Raising a lower bound with dressed operators: the π and unpaired electrons of the radical cation of disulfur monoxide with its O–S2–S3 angle at 155°

OS₂⁺, the radical cation of disulfur monoxide (SMILES O=S=S, with its heavy atoms numbered from the left), with its O–S2–S3 angle set to 155°. It lies in the xy plane. Bond lengths in Å: O–S2 1.41; S2–S3 2.00. We keep 5 electrons in 6 localized ROHF/6-31G* orbitals of the doublet, and freeze the other 34. Filled in the mean field: 1 = πz(O–S2), 2 = πz(S2–S3). Half filled: 3 = p(S3). Empty: 4 = πz*(O–S2–S3), 5 = outer pz(S3), 6 = outer πz(O–S2–S3). Outer orbitals lie beyond the valence shells.

Let a_p and b_p remove an up and a down electron from orbital p, and E_pq = a_p†a_q + b_p†b_q. Then H = Σ h_pq E_pq + ½ Σ (pq|rs) (E_pq E_rs − δ_qr E_ps) is defined by these rounded integrals, with h_pq = h_qp and (pq|rs) = (qp|rs) = (rs|pq). Any others are set to zero. That can drop small repulsion integrals. With that and the rounding, this H is only a model of the active space. Energies are in millihartree.
h11 = −2069, h22 = −1919, h33 = −1892, h44 = −1779, h55 = −1024, h66 = −927, h12 = −37, h14 = −11, h15 = −13, h16 = 84, h24 = 22, h25 = 178, h26 = 21, h45 = 43, h46 = −24, h56 = 3
(11|11) = 575, (11|22) = 214, (11|33) = 210, (11|44) = 436, (11|55) = 180, (11|66) = 453, (22|22) = 420, (22|33) = 387, (22|44) = 285, (22|55) = 343, (22|66) = 274, (33|33) = 444, (33|44) = 271, (33|55) = 321, (33|66) = 268, (44|44) = 406, (44|55) = 232, (44|66) = 389, (55|55) = 310, (55|66) = 224, (66|66) = 410
(14|14) = 129, (16|16) = 70, (23|23) = 21, (24|24) = 65, (25|25) = 52, (26|26) = 28, (45|45) = 17, (46|46) = 74
(11|12) = −23, (11|14) = 114, (11|16) = −59, (11|24) = −89, (11|25) = −17, (11|45) = 34, (11|46) = −120, (11|56) = −44, (22|14) = −40, (22|24) = 63, (22|25) = −77, (22|45) = −40, (22|46) = 32, (33|14) = −33, (33|24) = 58, (33|25) = −74, (33|45) = −35, (33|46) = 28, (44|14) = 22, (44|16) = −43, (44|24) = −56, (44|25) = −33, (44|46) = −49, (44|56) = −23, (55|14) = −29, (55|24) = 53, (55|25) = −45, (55|45) = −27, (55|46) = 23, (66|14) = 65, (66|16) = −54, (66|24) = −46, (66|25) = −36, (66|46) = −70, (66|56) = −27
(12|14) = −38, (12|16) = 16, (12|46) = 20, (14|15) = 17, (14|16) = −62, (14|26) = 25, (14|46) = −74, (14|56) = −17, (16|46) = 39, (24|25) = −26, (24|26) = 15, (24|45) = −24, (24|46) = 24, (25|45) = 22, (45|46) = −17, (46|56) = 17

E₀ is the lowest energy of this finite-basis H for 5 electrons with total spin 1/2. ⟨H⟩ is linear in the moments γ_pq = ⟨E_pq⟩ and Γ(pq|rs) = ⟨E_pq E_rs⟩ − δ_qr γ_ps, the spin-free one- and two-electron reduced density matrices (RDMs). As H is real, we can take the state to be real, with γ_pq = γ_qp and Γ(pq|rs) = Γ(rs|pq) = Γ(qp|sr). Minimizing ⟨H⟩ over all values of the moments that meet a chosen set of necessary conditions is a semidefinite program, and gives a lower bound (the variational 2-RDM method, or bootstrap).

Our operators are the excitations E_pq, the triplet excitations M_pq = √6 b_p†a_q, the singlet pairs S_pq = b_q a_p + b_p a_q, the triplet pairs T_pq = √6 a_q a_p, the hole pairs S† and T†, and c_p = √2 a_p and c†. The square roots only clear fractions. Averaging a state over all directions of its spin leaves γ and Γ unchanged, so we always do so, for trial states too. Then γ and Γ determine the averages of our operators' products, through ⟨a_p†a_q⟩ = γ_pq/2, ⟨a_p†b_r†b_s a_q⟩ = [2Γ(pq|rs) + Γ(ps|rq)]/6 and ⟨a_p†a_r†a_s a_q⟩ = [Γ(pq|rs) − Γ(ps|rq)]/6, and the same with a and b exchanged.

The N-representability conditions that we impose are:
- Sum rules, two for the number of electrons and one for the total spin: Σ γ_pp = 5, Σ_r Γ(pq|rr) = 4γ_pq and Σ Γ(pq|qp) = −4.
- The square O†O has ⟨O†O⟩ ≥ 0 for every real combination O of the operators in a chosen basis, so that their moment matrix ⟨A†B⟩ is positive semidefinite. It has a block for each type of operator, and the constant 1 counts as type E. Complete blocks give the P (S, T), Q (S†, T†) and G (E, M) conditions.

For a cubic operator O, the three-body terms cancel in the anticommutator {O†, O} = O†O + OO†, which we take as its square. So ⟨{O†, O}⟩ ≥ 0 is one more condition on the same moments (Erdahl). Cubic operators in the basis get blocks of their own, with entries ⟨{A†, B}⟩. The blocks Ec and Ma hold the products E_pq c_r (spin 1/2) and M_pq a_r (spin 3/2), and if complete they give the T2 condition. Sc and Ta hold S_pq c_r (spin 1/2) and T_pq a_r (spin 3/2), and give T1. Not all are independent, as S_pq c_r + S_qr c_p + S_rp c_q = 0.

This H is small enough to diagonalize, so we do that first. To make a trial state, we take the main kets of the exact lowest state, and optimize and round their amplitudes. This trial state, which we don't normalize, gives an upper bound. In its kets, pq creates the singlet pair a_p†b_q† + a_q†b_p†, pp creates a_p†b_p†, and a lone p creates a_p†.
ψ = 1000|11 22 3⟩ − 191|22 44 3⟩ − 129|11 44 3⟩ − 50|12 44 3⟩ − 43|11 24 3⟩ + 38|22 46 3⟩ − 35|11 55 3⟩ + 34|11 45 3⟩ − 33|16 22 3⟩ − 30|14 22 3⟩ − 23|11 46 3⟩ − 20|22 66 3⟩ − 17|14 26 3⟩ − 16|22 45 3⟩ + 12|15 22 3⟩ − 11|11 66 3⟩ + 8|44 55 3⟩ + 8|44 66 3⟩ + 7|12 45 3⟩ − 6|25 44 3⟩ + 6|26 44 3⟩ + 5|11 25 3⟩ − 4|11 23 4⟩ + 3|14 25 3⟩ − 3|24 55 3⟩ + 2|12 66 3⟩ − 2|14 66 3⟩ + 2|15 44 3⟩ + |14 56 3⟩ − |26 45 3⟩
Its energy is U ≈ −6891.772, and its correlation energy, counted from its first ket, is 48. The orbitals hold 1.91, 1.95, 1.00, 0.12, 0.01 and 0.01 electrons. By the gap we mean U minus the lower bound, and by a gain or loss a rise or fall of the lower bound. We also use E₀ to judge our progress and decide when to stop.

We start with every linear and quadratic operator in the basis. The bound is then −6895.93.

The solver's cost grows with the size of the moment matrix, so here we add dressed operators: fixed combinations of up to 7 terms, each of which takes only one row. To find candidates, we take the matrix that each cubic block would have if it were complete, as 1 − θ times its value at the minimizer plus θ times its value in ψ. We search it for small submatrices with a negative eigenvalue, and round the lowest eigenvectors of the most promising. There are three ways to use each: imposing only its own square, adding it to the basis as one operator, so that it can mix with the others in its block, and adding each of its terms separately. Each way includes the one before. At each step we try each candidate as one operator, and keep the one that gains most. Afterwards we compare the three ways for the winner and a random sample of the others. Choices are made before rounding, and ties or very near ties are broken arbitrarily. Gains, losses and computed bounds follow from the rounded gaps, so a very small gain or loss shows as zero. Moments, matrix entries, weights and other diagnostics are each rounded from unrounded values, so they can disagree in the last digits, or show as zero when small. Numbers are computed in floating point unless they are called proved. Proved bounds are rounded outwards, and the windows between them come from the printed numbers, as do percentages. By the minimizer we mean the optimal moments, taken near their analytic centre if they aren't unique.

The dual solution is a certificate: it writes ⟨H⟩ as the bound plus nonnegative terms, such as weighted squares. A term's slack is its value in ψ, so the slacks add up to the gap and show where the bound, or ψ, falls short. In a tight certificate, an operator's square can therefore have a large weight only if the operator nearly annihilates ψ. A certificate's split into squares isn't unique, so squares that we quote in different places can come from different splits. If a square averages to −v at the minimizer, forcing it up to zero should raise the bound by about kv²/2, where k is its stiffness. A new operator often gains more than that, since it allows other squares too. One extra solve gives the stiffness of every square: 1/k = gᵀ(∇²Φ)⁻¹g, where g is the gradient of that average with respect to the independent moments, and Φ = −μ Σ log det is the interior-point solver's barrier, summed over the blocks and scalar inequalities, at the central path's point with μ = gap/200.

Step 1. The gap is 4.16. We try 13 candidates, and show 4.
Terms with most slack, taking at most one from each block: the square of E11 − 0.94 E24 − 0.81 E46 − 2.1 + … with weight 92 has 1.1; the square of S44 − 0.76 S16 − 0.69 S46 + 0.69 S66 + … with weight 40 has 0.7.
The minimizer has γ22 = 1.88 (1.95 in ψ) and Γ(12|21) = −1.78 (−1.86 in ψ; coefficient 0 in ⟨H⟩). For A = M21a4, B = M41a4 and C = M41a2,
⟨{A†, A}⟩ = 3γ22 − 2Γ(11|22) + Γ(11|44) − Γ(12|21) − Γ(14|41) − 2Γ(22|44) − Γ(24|42) = 0.140
⟨{A†, B}⟩ = 3γ24 − 2Γ(11|24) − Γ(12|41) − 3Γ(24|44) = −0.120, ⟨{B†, B}⟩ = 3γ44 − Γ(11|44) − 2Γ(14|41) − 3Γ(44|44) = 0.06
⟨{A†, C}⟩ = −3Γ(24|24) = 0.86, ⟨{B†, C}⟩ = Γ(11|24) − Γ(12|41) − 3Γ(24|44) = −0.30, ⟨{C†, C}⟩ = 3γ44 + Γ(11|22) − 2Γ(11|44) − Γ(12|21) − Γ(14|41) − 2Γ(22|44) − Γ(24|42) = 5.40
So O = A + 0.7B − 0.1C has ⟨{O†, O}⟩ = −0.075, against 0.037 in ψ.
θ | O | ⟨{O†, O}⟩ | in ψ | k | kv²/2 | gain from its square | as one operator | as separate terms
0 | M21a4 + 0.7 M41a4 − 0.1 M41a2 | −0.075 | 0.037 | 180 | 0.51 | 0.49 | 0.49 | 0.51
0.7 | M21a4 + 0.4 M41a4 + 0.3 M22a4 − 0.2 M21a6 − 0.13 M41a2 + 0.04 M24a6 + 0.03 M51a2 | −0.083 | 0.0086 | 270 | 0.93 | 0.90 | 0.90 | 0.94
0.7 | S44c1 − 0.8 S24c1 − 0.2 S11c4 + 0.1 S22c1 + 0.05 S11c2 | −0.13 | 0.013 | 180 | 1.5 | 1.57 | 1.57 | 1.64
0 | S44c1 − 0.7 S24c1 + 0.1 S11c2 + 0.1 S22c1 | −0.088 | 0.026 | 220 | 0.85 | 1.01 | 1.01 | 1.44
We keep S44c1 − 0.8 S24c1 − 0.2 S11c4 + 0.1 S22c1 + 0.05 S11c2. To see why S44c1 and S22c1 go together, note that S44c1|11 44 3⟩ = S22c1|11 22 3⟩. These kets have amplitudes −129 and 1000 in ψ, so they cancel in S44c1 + 0.13 S22c1. Its square averages to 0.031 in ψ, against 0.15 for S44c1 alone.

Step 2. The gap is 2.585. We try 14 candidates, and show 6.
Terms with most slack: the square of S23† with weight 21 has 0.5; the square of S44c1 − 0.8 S24c1 − 0.2 S11c4 + 0.1 S22c1 + … with weight 24 has 0.30; the square of E25 − E46 − 0.98 E24 − 1.68 + … with weight 61 has 0.22.
The minimizer has γ12 = 0.047 (0.028 in ψ; coefficient −74 in ⟨H⟩) and γ44 = 0.134 (0.121 in ψ). For A = T14a6 and B = T24a6,
⟨{A†, A}⟩ = 6 − 3γ11 − 3γ44 − 3γ66 + Γ(11|44) + Γ(11|66) − Γ(14|41) − Γ(16|61) + Γ(44|66) − Γ(46|64) = 0.019
⟨{A†, B}⟩ = −3γ12 + Γ(12|44) + Γ(12|66) − Γ(14|42) − Γ(16|62) = −0.0400, ⟨{B†, B}⟩ = 6 − 3γ22 − 3γ44 − 3γ66 + Γ(22|44) + Γ(22|66) − Γ(24|42) − Γ(26|62) + Γ(44|66) − Γ(46|64) = 0.062
So O = A + 0.6B has ⟨{O†, O}⟩ = −0.0067, against 0.0067 in ψ.
θ | O | ⟨{O†, O}⟩ | in ψ | k | kv²/2 | gain from its square | as one operator | as separate terms
0.7 | M54a5 + 0.2 M52a5 − 0.015 M14a5 | −0.0017 | 0.00013 | 8000 | 0.012 | 0.014 | 0.014 | 0.015
0 | M11a2 + 0.9 M21a2 − 0.7 M21a4 − 0.4 M11a4 | −0.027 | 0.010 | 210 | 0.077 | 0.092 | 0.092 | 0.099
0 | S23c4 − 0.7 S23c5 − 0.5 S13c4 + 0.5 S23c6 + 0.4 S34c1 − 0.3 S34c2 + 0.1 S23c1 | −0.061 | 0.089 | 29 | 0.054 | 0.015 | 0.015 | 0.137
0 | T14a6 − 0.6 T14a5 + 0.6 T24a6 − 0.4 T24a5 | −0.017 | 0.0039 | 1800 | 0.26 | 0.208 | 0.208 | 0.211
0 | T14a6 + 0.6 T24a6 | −0.0067 | 0.0067 | 3600 | 0.081 | 0.099 | 0.099 | 0.099
0.7 | T14a6 + 0.5 T24a6 − 0.3 T12a6 − 0.3 T14a5 − 0.2 T24a5 − 0.1 T25a6 | −0.013 | 0.0019 | 3300 | 0.28 | 0.234 | 0.234 | 0.258
We keep T14a6 + 0.5 T24a6 − 0.3 T12a6 − 0.3 T14a5 − 0.2 T24a5 − 0.1 T25a6. Since T24a5 takes an electron from the nearly empty outer pz(S3), and its adjoint puts an electron into the nearly full πz(S2–S3), both nearly annihilate ψ, and its square averages to only 0.0053 there.

Step 3. The gap is 2.351. We try 13 candidates, and show 5.
Slack in each block or other part of the certificate, leaving out any that rounds to zero: E 0.35, M 0.32, S 0.38, S† 0.78, T 0.18, Sc 0.30, Ta 0.04.
The minimizer has γ33 = 1.031 (1.000 in ψ) and Γ(23|32) = −1.003 (−0.976 in ψ; coefficient 21 in ⟨H⟩). For A = S23c5 and B = S24c3,
⟨{A†, A}⟩ = 4 − 2γ22 − 2γ33 − 2γ55 + 2Γ(22|33) + Γ(22|55) + 2Γ(23|32) + Γ(33|55) = −0.0044
⟨{A†, B}⟩ = γ45 − Γ(22|45) − Γ(24|52) + Γ(34|53) = −0.013, ⟨{B†, B}⟩ = 4 − 2γ22 − 2γ33 − 2γ44 + Γ(22|33) + 2Γ(22|44) + 2Γ(24|42) + Γ(33|44) = 0.11
So O = A + 0.1B has ⟨{O†, O}⟩ = −0.0059, against 0.044 in ψ.
θ | O | ⟨{O†, O}⟩ | in ψ | k | kv²/2 | gain from its square | as one operator | as separate terms
0 | E44c4 − 0.76 E43c3 − 0.54 E33c4 + 0.452 E11c4 − 0.2 E22c4 − 0.2 E42c4 + 0.186 E42c2 | −0.00022 | 0.024 | 28 | <0.001 | 0.000 | 0.000 | 0.000
0 | M11a2 + 0.5 M21a2 + 0.2 M12a4 + 0.2 M41a4 − 0.1 M21a4 − 0.04 M61a2 | −0.015 | 0.0045 | 370 | 0.042 | 0.050 | 0.050 | 0.059
0 | S23c5 − 0.3 S23c4 | −0.0093 | 0.043 | 3400 | 0.15 | 0.081 | 0.081 | 0.082
0 | S23c4 − 0.6 S13c4 − 0.6 S23c5 + 0.6 S34c1 − 0.4 S36c1 − 0.3 S34c2 + 0.1 S23c1 | −0.077 | 0.091 | 17 | 0.050 | 0.013 | 0.013 | 0.111
0 | S23c5 + 0.1 S24c3 | −0.0059 | 0.044 | 2600 | 0.045 | 0.008 | 0.008 | 0.040
We keep S23c5 − 0.3 S23c4. Since S23c4 takes an electron from the nearly empty πz*(O–S2–S3), and its adjoint puts an electron into the nearly full πz(S2–S3), both nearly annihilate ψ, and its square averages to only 0.087 there.

Step 4. The gap is 2.270. We try 12 candidates, and show 6.
The minimizer has Γ(11|22) = 3.67 (3.74 in ψ) and Γ(12|21) = −1.81 (−1.86 in ψ; coefficient 0 in ⟨H⟩). For A = T12a4 and B = T24a5,
⟨{A†, A}⟩ = 6 − 3γ11 − 3γ22 − 3γ44 + Γ(11|22) + Γ(11|44) − Γ(12|21) − Γ(14|41) + Γ(22|44) − Γ(24|42) = −0.006
⟨{A†, B}⟩ = −3γ15 − Γ(12|25) − Γ(14|45) + Γ(15|22) + Γ(15|44) = −0.007, ⟨{B†, B}⟩ = 6 − 3γ22 − 3γ44 − 3γ55 + Γ(22|44) + Γ(22|55) − Γ(24|42) − Γ(25|52) + Γ(44|55) − Γ(45|54) = 0.05
So O = A + 0.1B has ⟨{O†, O}⟩ = −0.0069, against 0.00008 in ψ.
θ | O | ⟨{O†, O}⟩ | in ψ | k | kv²/2 | gain from its square | as one operator | as separate terms
0 | M11a2 + 0.5 M21a2 + 0.4 M12a4 − 0.4 M21a4 + 0.2 M41a4 + 0.1 M41a2 − 0.04 M61a2 | −0.020 | 0.0067 | 310 | 0.062 | 0.077 | 0.077 | 0.090
0 | M11a2 + 0.5 M21a2 + 0.3 M41a4 + 0.2 M12a4 − 0.1 M21a4 − 0.04 M61a2 | −0.015 | 0.0045 | 350 | 0.039 | 0.048 | 0.048 | 0.054
0.7 | M54a5 + 0.4 M52a5 − 0.016 M14a5 + 0.01 M24a5 | −0.0012 | 0.00010 | 7400 | 0.005 | 0.007 | 0.007 | 0.009
0 | M11a2 − M21a4 + 0.7 M21a2 − 0.4 M22a4 + 0.1 M41a2 | −0.029 | 0.020 | 120 | 0.050 | 0.069 | 0.069 | 0.071
0 | S44c1 + 0.5 S44c2 − 0.4 S33c1 + 0.17 S22c1 + 0.16 S11c2 | −0.014 | 0.019 | 34 | 0.003 | 0.005 | 0.022 | 0.100
0 | T12a4 + 0.1 T24a5 | −0.0069 | 0.00008 | 820 | 0.020 | 0.024 | 0.024 | 0.025
We keep M11a2 + 0.5 M21a2 + 0.4 M12a4 − 0.4 M21a4 + 0.2 M41a4 + 0.1 M41a2 − 0.04 M61a2. Note that M11a2|16 22 3⟩ = −M61a2|11 22 3⟩. These kets have amplitudes −33 and 1000 in ψ, so they cancel in M11a2 − 0.033 M61a2. Its square averages to 0.0090 in ψ, against 0.015 for M11a2 alone.

Step 5. The gap is 2.193. We try 17 candidates, and show 6.
The off-diagonal moments that lower the minimizer's energy most, relative to ψ, are Γ(24|33) = −0.086 (−0.071 in ψ; coefficient 116 in ⟨H⟩), Γ(11|14) = −0.066 (−0.060 in ψ; coefficient 228 in ⟨H⟩), γ16 = −0.072 (−0.064 in ψ; coefficient 168 in ⟨H⟩) and Γ(24|24) = −0.260 (−0.240 in ψ; coefficient 65 in ⟨H⟩).
The minimizer has γ44 = 0.132 (0.121 in ψ) and Γ(22|22) = 1.90 (1.94 in ψ). For A = S14c2, B = S11c4, C = S22c4 and D = S11c5,
⟨{A†, A}⟩ = 4 − 2γ11 − 2γ22 − 2γ44 + Γ(11|22) + 2Γ(11|44) + 2Γ(14|41) + Γ(22|44) = 0.0230
⟨{A†, B}⟩ = 2γ12 − 2Γ(11|12) + 2Γ(14|42) = −0.0084, ⟨{B†, B}⟩ = 8 − 8γ11 − 4γ44 + 4Γ(11|11) + 4Γ(11|44) = 0.163
⟨{A†, C}⟩ = 2γ12 − 2Γ(12|22) − 2Γ(12|44) − 2Γ(14|42) = −0.0567, ⟨{B†, C}⟩ = 4Γ(12|12) = 0.186, ⟨{C†, C}⟩ = 8 − 8γ22 − 4γ44 + 4Γ(22|22) + 4Γ(22|44) = 0.287
⟨{A†, D}⟩ = 2Γ(14|52) = 0.009, ⟨{B†, D}⟩ = −4γ45 + 4Γ(11|45) = −0.059, ⟨{C†, D}⟩ = 0, ⟨{D†, D}⟩ = 8 − 8γ11 − 4γ55 + 4Γ(11|11) + 4Γ(11|55) = 0.32
So O = A − 0.7B + 0.6C − 0.1D has ⟨{O†, O}⟩ = −0.013, against 0.021 in ψ.
θ | O | ⟨{O†, O}⟩ | in ψ | k | kv²/2 | gain from its square | as one operator | as separate terms
0 | E44c4 − 0.9 E43c3 − 0.5 E33c4 + 0.24 E11c4 + 0.14 E42c2 + 0.1 E41c1 | −0.0038 | 0.016 | 24 | <0.001 | 0.000 | 0.000 | 0.000
0 | M21a4 + 0.4 M41a4 + 0.3 M22a4 − 0.2 M21a6 − 0.14 M41a2 + 0.04 M24a6 + 0.03 M51a2 | −0.013 | 0.010 | 430 | 0.036 | 0.056 | 0.065 | 0.086
0.7 | M54a5 + 0.43 M52a5 − 0.02 M14a5 − 0.01 M21a5 + 0.01 M24a5 + 0.003 M51a2 | −0.0015 | 0.00016 | 8100 | 0.009 | 0.011 | 0.013 | 0.023
0 | M41a4 + M64a6 + 0.7 M21a4 + 0.3 M12a4 − 0.2 M51a4 | −0.016 | 0.016 | 180 | 0.023 | 0.028 | 0.032 | 0.070
0 | S14c2 − 0.7 S11c4 + 0.6 S22c4 − 0.1 S11c5 | −0.013 | 0.021 | 120 | 0.010 | 0.011 | 0.011 | 0.042
0.7 | S44c1 − 0.9 S24c1 − 0.4 S33c1 − 0.2 S11c4 + 0.1 S22c1 + 0.06 S11c2 − 0.03 S44c6 | −0.037 | 0.0050 | 32 | 0.022 | 0.022 | 0.046 | 0.271
We keep M21a4 + 0.4 M41a4 + 0.3 M22a4 − 0.2 M21a6 − 0.14 M41a2 + 0.04 M24a6 + 0.03 M51a2. Note that M21a4|11 44 3⟩ = −M41a2|11 22 3⟩. These kets have amplitudes −129 and 1000 in ψ, so they cancel in M21a4 − 0.13 M41a2. Its square averages to 0.028 in ψ, against 0.12 for M21a4 alone.

Step 6. The gap is 2.128. We try 12 candidates, and show 5.
The minimizer has γ12 = 0.041 (0.028 in ψ; coefficient −74 in ⟨H⟩) and γ44 = 0.132 (0.121 in ψ). For A = T14a6, B = T24a6 and C = T25a6,
⟨{A†, A}⟩ = 6 − 3γ11 − 3γ44 − 3γ66 + Γ(11|44) + Γ(11|66) − Γ(14|41) − Γ(16|61) + Γ(44|66) − Γ(46|64) = 0.0208
⟨{A†, B}⟩ = −3γ12 + Γ(12|44) + Γ(12|66) − Γ(14|42) − Γ(16|62) = −0.0249, ⟨{B†, B}⟩ = 6 − 3γ22 − 3γ44 − 3γ66 + Γ(22|44) + Γ(22|66) − Γ(24|42) − Γ(26|62) + Γ(44|66) − Γ(46|64) = 0.0347
⟨{A†, C}⟩ = Γ(12|45) − Γ(15|42) = 0.0034, ⟨{B†, C}⟩ = −3γ45 + Γ(22|45) − Γ(24|52) + Γ(45|66) − Γ(46|65) = 0.0347, ⟨{C†, C}⟩ = 6 − 3γ22 − 3γ55 − 3γ66 + Γ(22|55) + Γ(22|66) − Γ(25|52) − Γ(26|62) + Γ(55|66) − Γ(56|65) = 0.184
So O = A + 0.9B − 0.2C has ⟨{O†, O}⟩ = −0.0024, against 0.0045 in ψ.
θ | O | ⟨{O†, O}⟩ | in ψ | k | kv²/2 | gain from its square | as one operator | as separate terms
0.7 | M54a5 + 0.3 M52a5 − 0.02 M14a5 − 0.01 M21a5 + 0.007 M24a5 | −0.0026 | 0.00023 | 8500 | 0.029 | 0.033 | 0.034 | 0.062
0.7 | S24c1 − 0.8 S44c1 + 0.4 S33c1 + 0.3 S11c4 + 0.2 S44c2 − 0.1 S11c6 − 0.05 S22c1 | −0.033 | 0.0046 | 45 | 0.025 | 0.026 | 0.045 | 0.262
0 | S24c1 − 0.4 S44c1 + 0.2 S11c4 + 0.2 S44c2 | −0.010 | 0.0032 | 820 | 0.041 | 0.050 | 0.096 | 0.098
0 | S23c5 − 0.6 S23c6 − 0.5 S23c4 | −0.0039 | 0.059 | 2400 | 0.018 | 0.024 | 0.024 | 0.024
0 | T14a6 + 0.9 T24a6 − 0.2 T25a6 | −0.0024 | 0.0045 | 520 | 0.001 | 0.003 | 0.020 | 0.027
We keep S24c1 − 0.4 S44c1 + 0.2 S11c4 + 0.2 S44c2.

Step 7. The gap is 2.032. We try 13 candidates, and show 6.
The minimizer has Γ(55|55) = 0.0037 (0.0024 in ψ). For A = M54a5 and B = M41a5,
⟨{A†, A}⟩ = 3γ55 − Γ(44|55) − 2Γ(45|54) − 3Γ(55|55) = −0.0009
⟨{A†, B}⟩ = −3Γ(14|54) = 0.013, ⟨{B†, B}⟩ = 3γ44 − 2Γ(11|44) + Γ(11|55) − Γ(14|41) − Γ(15|51) − 2Γ(44|55) − Γ(45|54) = 0.25
So O = A − 0.05B has ⟨{O†, O}⟩ = −0.0016, against 0.00076 in ψ.
θ | O | ⟨{O†, O}⟩ | in ψ | k | kv²/2 | gain from its square | as one operator | as separate terms
0 | E23c2 + 0.5 E22c3 + 0.2 E12c3 − 0.2 E21c3 | −0.012 | 0.018 | 78 | 0.006 | 0.000 | 0.000 | 0.003
0 | M54a5 − 0.02 M14a5 | −0.0020 | 0.00081 | 8400 | 0.017 | 0.017 | 0.022 | 0.026
0 | M21a4 + 0.6 M22a4 − 0.2 M21a6 − 0.2 M42a4 − 0.16 M41a2 + 0.03 M24a6 + 0.03 M51a2 | −0.0078 | 0.0067 | 1100 | 0.033 | 0.037 | 0.072 | 0.084
0.7 | M54a5 + 0.2 M52a5 − 0.01 M14a5 | −0.0025 | 0.00019 | 8000 | 0.025 | 0.025 | 0.037 | 0.055
0 | M54a5 − 0.05 M41a5 | −0.0016 | 0.00076 | 8200 | 0.010 | 0.010 | 0.014 | 0.021
0 | T14a6 + 0.7 T24a6 − 0.6 T14a5 − 0.5 T24a5 | −0.0025 | 0.0050 | 890 | 0.003 | 0.004 | 0.017 | 0.022
We keep M21a4 + 0.6 M22a4 − 0.2 M21a6 − 0.2 M42a4 − 0.16 M41a2 + 0.03 M24a6 + 0.03 M51a2.

Step 8. The gap is 1.960. We try 13 candidates, and show 6.
The minimizer has Γ(23|32) = −0.994 (−0.976 in ψ; coefficient 21 in ⟨H⟩) and γ33 = 1.013 (1.000 in ψ). For A = S23c5, B = S23c4 and C = S13c4,
⟨{A†, A}⟩ = 4 − 2γ22 − 2γ33 − 2γ55 + 2Γ(22|33) + Γ(22|55) + 2Γ(23|32) + Γ(33|55) = 0.004
⟨{A†, B}⟩ = −2γ45 + Γ(22|45) + Γ(33|45) = 0.015, ⟨{B†, B}⟩ = 4 − 2γ22 − 2γ33 − 2γ44 + 2Γ(22|33) + Γ(22|44) + 2Γ(23|32) + Γ(33|44) = 0.049
⟨{A†, C}⟩ = Γ(12|45) = 0.001, ⟨{B†, C}⟩ = −2γ12 + 2Γ(12|33) + Γ(12|44) + 2Γ(13|32) = 0.062, ⟨{C†, C}⟩ = 4 − 2γ11 − 2γ33 − 2γ44 + 2Γ(11|33) + Γ(11|44) + 2Γ(13|31) + Γ(33|44) = 0.082
So O = A − 0.9B + 0.6C has ⟨{O†, O}⟩ = −0.020, against 0.075 in ψ.
θ | O | ⟨{O†, O}⟩ | in ψ | k | kv²/2 | gain from its square | as one operator | as separate terms
0 | E23c2 + 0.5 E22c3 | −0.010 | 0.013 | 140 | 0.007 | 0.010 | 0.010 | 0.010
0 | M54a5 + 0.3 M52a5 − 0.1 M54a6 − 0.02 M14a5 | −0.0028 | 0.00051 | 6600 | 0.026 | 0.026 | 0.040 | 0.048
0.7 | M54a5 + 0.2 M52a5 − 0.01 M14a5 | −0.0024 | 0.00019 | 7900 | 0.023 | 0.023 | 0.028 | 0.044
0 | S23c5 − 0.9 S23c4 + 0.6 S13c4 | −0.020 | 0.075 | 11 | 0.002 | 0.000 | 0.002 | 0.002
0.7 | S44c1 − 0.4 S33c1 + 0.13 S22c1 − 0.1 S66c1 + 0.05 S11c2 − 0.03 S44c6 + 0.01 S44c5 | −0.019 | 0.0011 | 49 | 0.009 | 0.012 | 0.038 | 0.255
0.7 | S44c1 − 0.4 S33c1 + 0.13 S22c1 − 0.1 S66c1 + 0.05 S11c2 − 0.03 S44c6 | −0.018 | 0.0021 | 49 | 0.008 | 0.011 | 0.037 | 0.233
We keep M54a5 + 0.3 M52a5 − 0.1 M54a6 − 0.02 M14a5. Note that (M54a5)†|15 22 3⟩ = (M14a5)†|11 22 3⟩. These kets have amplitudes 12 and 1000 in ψ, so they cancel in the adjoint of M54a5 − 0.012 M14a5. Its square averages to 0.00046 in ψ, against 0.0013 for M54a5 alone.

Step 9. The gap is 1.920. We try 14 candidates, and show 5.
Terms with most slack: the square of S23c5 − 0.3 S23c4 with weight 10 has 0.41; the square of S66 − 0.74 S16 − 0.5 S46 + 0.48 S44 + … with weight 62 has 0.14.
The minimizer has Γ(66|66) = 0.0030 (0.0011 in ψ). For A = M61a6, B = M64a6, C = M62a6 and D = M61a5,
⟨{A†, A}⟩ = 3γ66 − Γ(11|66) − 2Γ(16|61) − 3Γ(66|66) = 0.0118
⟨{A†, B}⟩ = −Γ(14|66) − 2Γ(16|64) = 0.0079, ⟨{B†, B}⟩ = 3γ66 − Γ(44|66) − 2Γ(46|64) − 3Γ(66|66) = 0.0086
⟨{A†, C}⟩ = −Γ(12|66) − 2Γ(16|62) = 0.0066, ⟨{B†, C}⟩ = −Γ(24|66) − 2Γ(26|64) = −0.0052, ⟨{C†, C}⟩ = 3γ66 − Γ(22|66) − 2Γ(26|62) − 3Γ(66|66) = 0.0145
⟨{A†, D}⟩ = Γ(11|56) − Γ(15|61) − 3Γ(56|66) = −0.005, ⟨{B†, D}⟩ = Γ(14|56) − Γ(16|54) = −0.001, ⟨{C†, D}⟩ = Γ(12|56) − Γ(16|52) = 0.003, ⟨{D†, D}⟩ = 3γ66 + Γ(11|55) − 2Γ(11|66) − Γ(15|51) − Γ(16|61) − 2Γ(55|66) − Γ(56|65) = 0.03
So O = A − B − 0.7C + 0.2D has ⟨{O†, O}⟩ = −0.0061, against 0.0034 in ψ.
θ | O | ⟨{O†, O}⟩ | in ψ | k | kv²/2 | gain from its square | as one operator | as separate terms
0 | E23c2 + 0.5 E22c3 | −0.011 | 0.013 | 150 | 0.009 | 0.012 | 0.012 | 0.012
0 | M54a5 + 0.3 M64a5 + 0.2 M52a5 − 0.06 M45a6 − 0.01 M14a5 | −0.00062 | 0.00087 | 33000 | 0.006 | 0.011 | 0.025 | 0.043
0 | M61a6 − M64a6 − 0.7 M62a6 + 0.2 M61a5 | −0.0061 | 0.0034 | 1400 | 0.026 | 0.034 | 0.053 | 0.071
0 | M64a6 − 0.9 M61a6 + 0.7 M62a6 | −0.0044 | 0.0036 | 1500 | 0.015 | 0.021 | 0.056 | 0.068
0 | T14a6 + 0.4 T24a6 − 0.2 T12a6 + 0.07 T15a6 − 0.02 T45a6 | −0.0010 | 0.0014 | 5200 | 0.003 | 0.005 | 0.016 | 0.020
We keep M64a6 − 0.9 M61a6 + 0.7 M62a6.

Step 10. The gap is 1.864. We try 13 candidates, and show 5.
The minimizer has Γ(23|32) = −0.994 (−0.976 in ψ; coefficient 21 in ⟨H⟩) and γ33 = 1.014 (1.000 in ψ). For A = S23c4, B = S23c5 and C = S13c4,
⟨{A†, A}⟩ = 4 − 2γ22 − 2γ33 − 2γ44 + 2Γ(22|33) + Γ(22|44) + 2Γ(23|32) + Γ(33|44) = 0.048
⟨{A†, B}⟩ = −2γ45 + Γ(22|45) + Γ(33|45) = 0.014, ⟨{B†, B}⟩ = 4 − 2γ22 − 2γ33 − 2γ55 + 2Γ(22|33) + Γ(22|55) + 2Γ(23|32) + Γ(33|55) = 0.004
⟨{A†, C}⟩ = −2γ12 + 2Γ(12|33) + Γ(12|44) + 2Γ(13|32) = 0.062, ⟨{B†, C}⟩ = Γ(12|45) = 0.001, ⟨{C†, C}⟩ = 4 − 2γ11 − 2γ33 − 2γ44 + 2Γ(11|33) + Γ(11|44) + 2Γ(13|31) + Γ(33|44) = 0.072
So O = A − 0.9B − 0.7C has ⟨{O†, O}⟩ = −0.024, against 0.080 in ψ.
θ | O | ⟨{O†, O}⟩ | in ψ | k | kv²/2 | gain from its square | as one operator | as separate terms
0 | E12c3 − E13c1 + E13c2 + E23c1 − 0.5 E11c3 | −0.051 | 0.079 | 1.4 | 0.002 | 0.000 | 0.000 | 0.000
0 | M43a4 + 0.7 M53a5 − 0.6 M11a3 + 0.5 M63a6 − 0.3 M12a3 − 0.3 M21a3 − 0.3 M22a3 | −0.016 | 0.017 | 11 | 0.001 | 0.000 | 0.000 | 0.009
0.7 | M53a5 + 0.9 M43a4 + 0.8 M63a6 − 0.6 M11a3 − 0.3 M22a3 + 0.02 M23a4 − 0.02 M42a3 | −0.010 | 0.0035 | 21 | 0.001 | 0.000 | 0.000 | 0.005
0.7 | S44c1 − 0.4 S33c1 + 0.13 S22c1 − 0.1 S66c1 + 0.05 S11c2 − 0.03 S44c6 + 0.01 S44c5 | −0.019 | 0.0011 | 49 | 0.009 | 0.013 | 0.039 | 0.270
0 | S23c4 − 0.9 S23c5 − 0.7 S13c4 | −0.024 | 0.080 | 6.4 | 0.002 | 0.000 | 0.002 | 0.002
We keep S44c1 − 0.4 S33c1 + 0.13 S22c1 − 0.1 S66c1 + 0.05 S11c2 − 0.03 S44c6 + 0.01 S44c5.

Step 11. The gap is 1.825. We try 11 candidates, and show 6.
The minimizer has Γ(23|32) = −0.994 (−0.976 in ψ; coefficient 21 in ⟨H⟩) and γ33 = 1.013 (1.000 in ψ). For A = S23c4, B = S23c5, C = S13c4 and D = S23c1,
⟨{A†, A}⟩ = 4 − 2γ22 − 2γ33 − 2γ44 + 2Γ(22|33) + Γ(22|44) + 2Γ(23|32) + Γ(33|44) = 0.048
⟨{A†, B}⟩ = −2γ45 + Γ(22|45) + Γ(33|45) = 0.014, ⟨{B†, B}⟩ = 4 − 2γ22 − 2γ33 − 2γ55 + 2Γ(22|33) + Γ(22|55) + 2Γ(23|32) + Γ(33|55) = 0.004
⟨{A†, C}⟩ = −2γ12 + 2Γ(12|33) + Γ(12|44) + 2Γ(13|32) = 0.062, ⟨{B†, C}⟩ = Γ(12|45) = 0.001, ⟨{C†, C}⟩ = 4 − 2γ11 − 2γ33 − 2γ44 + 2Γ(11|33) + Γ(11|44) + 2Γ(13|31) + Γ(33|44) = 0.071
⟨{A†, D}⟩ = −2γ14 + Γ(14|22) + Γ(14|33) = −0.05, ⟨{B†, D}⟩ = −2γ15 + Γ(15|22) + Γ(15|33) = 0.03, ⟨{C†, D}⟩ = γ24 + Γ(12|41) − Γ(23|34) − Γ(24|33) = 0.06, ⟨{D†, D}⟩ = 4 − 2γ11 − 2γ22 − 2γ33 + Γ(11|22) + Γ(11|33) + 2Γ(22|33) + 2Γ(23|32) = 1.82
So O = A − 0.9B − 0.8C + 0.1D has ⟨{O†, O}⟩ = −0.033, against 0.080 in ψ.
θ | O | ⟨{O†, O}⟩ | in ψ | k | kv²/2 | gain from its square | as one operator | as separate terms
0 | E23c2 + 0.5 E22c3 | −0.011 | 0.013 | 130 | 0.008 | 0.010 | 0.010 | 0.010
0 | M43a4 + M53a5 + 0.7 M63a6 − 0.4 M11a3 − 0.05 M42a3 | −0.010 | 0.012 | 6.3 | <0.001 | 0.000 | 0.000 | 0.000
0 | S23c4 − 0.8 S23c5 − 0.7 S13c4 + 0.4 S14c3 − 0.3 S24c3 + 0.1 S23c1 | −0.043 | 0.10 | 1.5 | 0.001 | 0.000 | 0.001 | 0.016
0 | S23c4 − 0.9 S23c5 − 0.8 S13c4 + 0.1 S23c1 | −0.033 | 0.080 | 4.5 | 0.002 | 0.000 | 0.006 | 0.013
0.7 | S44c1 + 0.3 S33c1 + 0.13 S22c1 − 0.1 S66c1 + 0.05 S11c2 − 0.03 S44c6 + 0.01 S44c5 | −0.011 | 0.0011 | 55 | 0.003 | 0.004 | 0.067 | 0.231
0.7 | S44c1 + 0.3 S33c1 + 0.13 S22c1 − 0.1 S66c1 + 0.05 S11c2 − 0.03 S44c6 | −0.0092 | 0.0021 | 55 | 0.002 | 0.003 | 0.063 | 0.231
We keep S44c1 + 0.3 S33c1 + 0.13 S22c1 − 0.1 S66c1 + 0.05 S11c2 − 0.03 S44c6 + 0.01 S44c5.

Step 12. The gap is 1.758. We try 11 candidates, and show 6.
Slack by part: E 0.28, M 0.18, S 0.26, S† 0.20, T 0.15, Ma 0.11, Sc 0.53, Ta 0.05.
The minimizer has γ33 = 1.022 (1.000 in ψ) and Γ(23|32) = −0.997 (−0.976 in ψ; coefficient 21 in ⟨H⟩). For A = S23c4, B = S23c5, C = S13c4 and D = S23c1,
⟨{A†, A}⟩ = 4 − 2γ22 − 2γ33 − 2γ44 + 2Γ(22|33) + Γ(22|44) + 2Γ(23|32) + Γ(33|44) = 0.047
⟨{A†, B}⟩ = −2γ45 + Γ(22|45) + Γ(33|45) = 0.014, ⟨{B†, B}⟩ = 4 − 2γ22 − 2γ33 − 2γ55 + 2Γ(22|33) + Γ(22|55) + 2Γ(23|32) + Γ(33|55) = 0.004
⟨{A†, C}⟩ = −2γ12 + 2Γ(12|33) + Γ(12|44) + 2Γ(13|32) = 0.060, ⟨{B†, C}⟩ = Γ(12|45) = 0.001, ⟨{C†, C}⟩ = 4 − 2γ11 − 2γ33 − 2γ44 + 2Γ(11|33) + Γ(11|44) + 2Γ(13|31) + Γ(33|44) = 0.072
⟨{A†, D}⟩ = −2γ14 + Γ(14|22) + Γ(14|33) = −0.04, ⟨{B†, D}⟩ = −2γ15 + Γ(15|22) + Γ(15|33) = 0.03, ⟨{C†, D}⟩ = γ24 + Γ(12|41) − Γ(23|34) − Γ(24|33) = 0.06, ⟨{D†, D}⟩ = 4 − 2γ11 − 2γ22 − 2γ33 + Γ(11|22) + Γ(11|33) + 2Γ(22|33) + 2Γ(23|32) = 1.82
So O = A − 0.9B − 0.7C + 0.1D has ⟨{O†, O}⟩ = −0.026, against 0.079 in ψ.
θ | O | ⟨{O†, O}⟩ | in ψ | k | kv²/2 | gain from its square | as one operator | as separate terms
0 | M43a4 + 0.8 M53a5 − 0.6 M11a3 + 0.6 M63a6 − 0.3 M12a3 − 0.3 M21a3 − 0.3 M22a3 | −0.017 | 0.016 | 10 | 0.001 | 0.000 | 0.000 | 0.004
0.7 | M54a5 + 0.4 M52a5 + 0.02 M12a5 − 0.016 M14a5 − 0.01 M45a6 + 0.007 M24a5 | −0.00045 | 0.000085 | 45000 | 0.005 | 0.009 | 0.020 | 0.053
0 | S23c4 − 0.9 S23c5 − 0.7 S13c4 + 0.1 S23c1 | −0.026 | 0.079 | 6.3 | 0.002 | 0.000 | 0.007 | 0.012
0 | S23c4 − 0.9 S23c5 − 0.7 S13c4 | −0.023 | 0.080 | 6.1 | 0.002 | 0.000 | 0.002 | 0.002
0.7 | S24c1 − 0.8 S44c1 + 0.3 S46c1 + 0.26 S11c4 − 0.16 S11c6 − 0.05 S11c2 − 0.05 S22c1 | −0.010 | 0.0018 | 2800 | 0.14 | 0.131 | 0.168 | 0.203
0 | T14a6 + 0.5 T24a6 + 0.1 T15a6 − 0.02 T45a6 | −0.0014 | 0.0021 | 3800 | 0.004 | 0.007 | 0.027 | 0.029
We keep S24c1 − 0.8 S44c1 + 0.3 S46c1 + 0.26 S11c4 − 0.16 S11c6 − 0.05 S11c2 − 0.05 S22c1.

With 12 dressed operators, the bound is −6893.362 and the gap is 1.590. We stop here to keep the program small. The operators' squares alone would leave a gap of 1.774, and their separate terms (39 operators) would leave 1.435.
For comparison, a greedy search with up to 12 plain operators, which also adds many operators at once and prunes them, picks these, with the gap after each: S11c2, S22c1, S24c1 and S44c1 → 2.722; S11c4 → 2.515; S11c6 → 2.352; S46c1 → 2.262; T12a6, T14a6 and T24a6 → 2.088; T25a6 → 2.023; S44c5 → 1.986.

Completing every cubic block would leave a gap of 0.150.

The sum-of-squares certificate for the conditions that we chose, rounded to rational numbers and verified in exact arithmetic, proves E₀ ≥ −6893.363. These are some of its main squares:
weight | operator | slack
143 | E25 + 0.69 E45 + 0.39 E11 − 0.81 + … | 0.07
119 | S11† + 0.51 S14† + 0.18 S44† − 0.17 S24† + … | 0.10
117 | S66 + 0.25 S45 + 0.19 S44 + 0.1 S55 + … | 0.10
80 | E26 + 0.65 E14 + 0.38 E46 + 0.39 + … | 0.07
56 | E16 − 0.59 E14 − 0.4 E24 + 0.24 E56 + … | 0.05
27 | E24 + 0.92 E46 − 0.57 E11 + 1.44 + … | 0.04
Note that S11†|22 44 3⟩ = S44†|11 22 3⟩. These kets have amplitudes −191 and 1000 in ψ, so they cancel in S11† + 0.19 S44†. Its square averages to 0.015 in ψ, against 0.15 for S11† alone.

With the trial state, we have proved −6893.363 ≤ E₀ ≤ −6891.772, a window of 1.591, or 3.3% of ψ's correlation energy. Our earlier diagonalization gave E₀ ≈ −6891.858, so the lower bound is off by 1.505 and the upper by 0.086.